Frustrated O(3) quantum rotors on the face-centred cubic lattice

Each site of the infinite face-centred cubic lattice has a unit vector n with 3 components, whose squared angular momentum L² has levels l(l + 1). A site has 12 neighbours.
H = ½ Σ L_i² + (1/8) Σ_⟨ij⟩ n_i·n_j.
Bound the ground-state energy per site, e.

Bounds are rounded outwards (lower ones down, upper ones up). Gaps come from the printed bounds.

Write the coupling as −¾n·γn, where the matrix γ has −1/12 on bonds. Since (Σ n)² ≥ 0 on each tetrahedron, −1 ≤ γ ≤ 1/3, and dropping L² gives e ≥ −1/4. Next give each bond the share |γ_ij| of its ends' kinetic energy. Its ground state is rotation invariant, and there it is |γ_ij| times the pendulum L² − (3/2) cos θ, with cos θ = −n_i·n_j, which is tridiagonal on the zonal harmonics C_l, since cos θ C_l = ((l + 1)C_(l+1) + l C_(l−1))/(2l + 1). Its off-diagonal entries are negative, so putting any positive numbers in place of the C_l bounds it by the least ratio of a row's value to its C_l. Successive ratios C_l/C_(l−1) = 0.224, 0.0955, 0.0561, 1, 1, … give at least −0.3364. The shares add up to ½ per site, so e ≥ −0.1682.

Completing a square gives L_i² ≥ div F_i − F_i² for any tangent field F_i. For a matrix B = b(γ), let F_i be the part of (Bn)_i tangent to the sphere, and s = n_i·(Bn)_i. Then L_i² ≥ 2(B_ii − s) + s² − (Bn)_i², and s² − 2s ≥ −1. What is left of H is a quadratic form in unit vectors, which its extreme eigenvalue bounds, so
e ≥ tr b − 1/2 − ½ max(b² + (3/2)γ),
with the trace taken per site and the maximum over −1 ≤ γ ≤ 1/3. Closed walks give tr γ² = 12/12² = 1/12, tr γ³ = −48/12³ = −1/36, tr γ⁴ = 540/12⁴, tr γ⁵ = −4320/12⁵ and tr γ⁶ = 42240/12⁶, while tr γ = 0.
b = 1.077 − 0.589γ has tr b = 1.077 and b² + (3/2)γ = 1.159929 + 0.231294γ + 0.346921γ² ≤ 1.2756, so e ≥ −0.0608.
b = 1.065 − 0.72γ − 0.221γ² has tr b ≈ 1.04658 and b² + (3/2)γ = 1.134225 − 0.0336γ + 0.04767γ² + 0.31824γ³ + 0.048841γ⁴ ≤ 1.1409, so e ≥ −0.0239.
b = 1.057 − 0.715γ − 0.258γ² − 0.104γ³ has tr b ≈ 1.03839 and b² + (3/2)γ = 1.117249 − 0.01151γ − 0.034187γ² + 0.149084γ³ + 0.215284γ⁴ + 0.053664γ⁵ + 0.010816γ⁶ ≤ 1.1181, so e ≥ −0.0207.
The spherical model's b = √(1.102 − (3/2)γ) has tr b ≥ 1.03168 by Gauss quadrature, so e ≥ −0.0194.

From above, independent rotors with |ψ|² = exp(κ cos θ), about axes that sum to zero on each tetrahedron, have ⟨cos θ⟩ = m(κ) = coth κ − 1/κ and energy ¼κm − ¼m². No κ that was tried goes below 0. Let |ψ|² be the distribution of the directions of Gaussian vectors, each component with covariance R = (1/2 + 1.3 − (3/2)γ)^(−1/2). Their correlation ρ ≤ −0.0302 across bonds gives ⟨n_i·n_j⟩ = (8/(3π))ρ ₂F₁(½, ½; 5/2; ρ²) ≤ −0.0256. The kinetic energy is ⅛ of the Fisher information under rotations, which forgetting the lengths can't raise. So it is at most ¾(R_ii (R⁻¹)_ii − 1) ≤ 0.00926, and e ≤ 0.00926 − 3/4 × 0.0256 ≤ −0.0099.

The table collects the lower bounds, by the degree of b. Gaps to −0.0099 are relative to the best trial state's |e|, 0.0099.
method | e ≥ | gap | seconds
single bonds | −0.1682 | 1599% | –
degree 1 | −0.0608 | 514% | 0.005
degree 2 | −0.0239 | 141% | 0.008
degree 3 | −0.0207 | 109% | 0.01
degree 5 | −0.0194 | 96% | 0.01
degree 8 | −0.0194 | 96% | 0.05
square root | −0.0194 | 96% | 0.1
So −0.0194 ≤ e ≤ −0.0099. Second-order perturbation theory gives −(6 × 1/64)/6 ≈ −0.0156, which isn't excluded.

With the coupling scaled, and the better lower bound's gap relative to the size of the upper bound:
factor | e ≥ (bonds) | e ≥ (square root) | e ≤ | state | gap
1/8 | −0.002925 | −0.000357 | −0.000172 | Gaussian | 108%
1/4 | −0.01163 | −0.00139 | −0.00067 | Gaussian | 107%
1/2 | −0.04541 | −0.00526 | −0.00263 | Gaussian | 100%
2 | −0.548 | −0.068 | −0.036 | Gaussian | 89%
4 | −1.532 | −0.228 | −0.126 | Gaussian | 81%
16 | −8.81 | −1.97 | −1.56 | product | 26%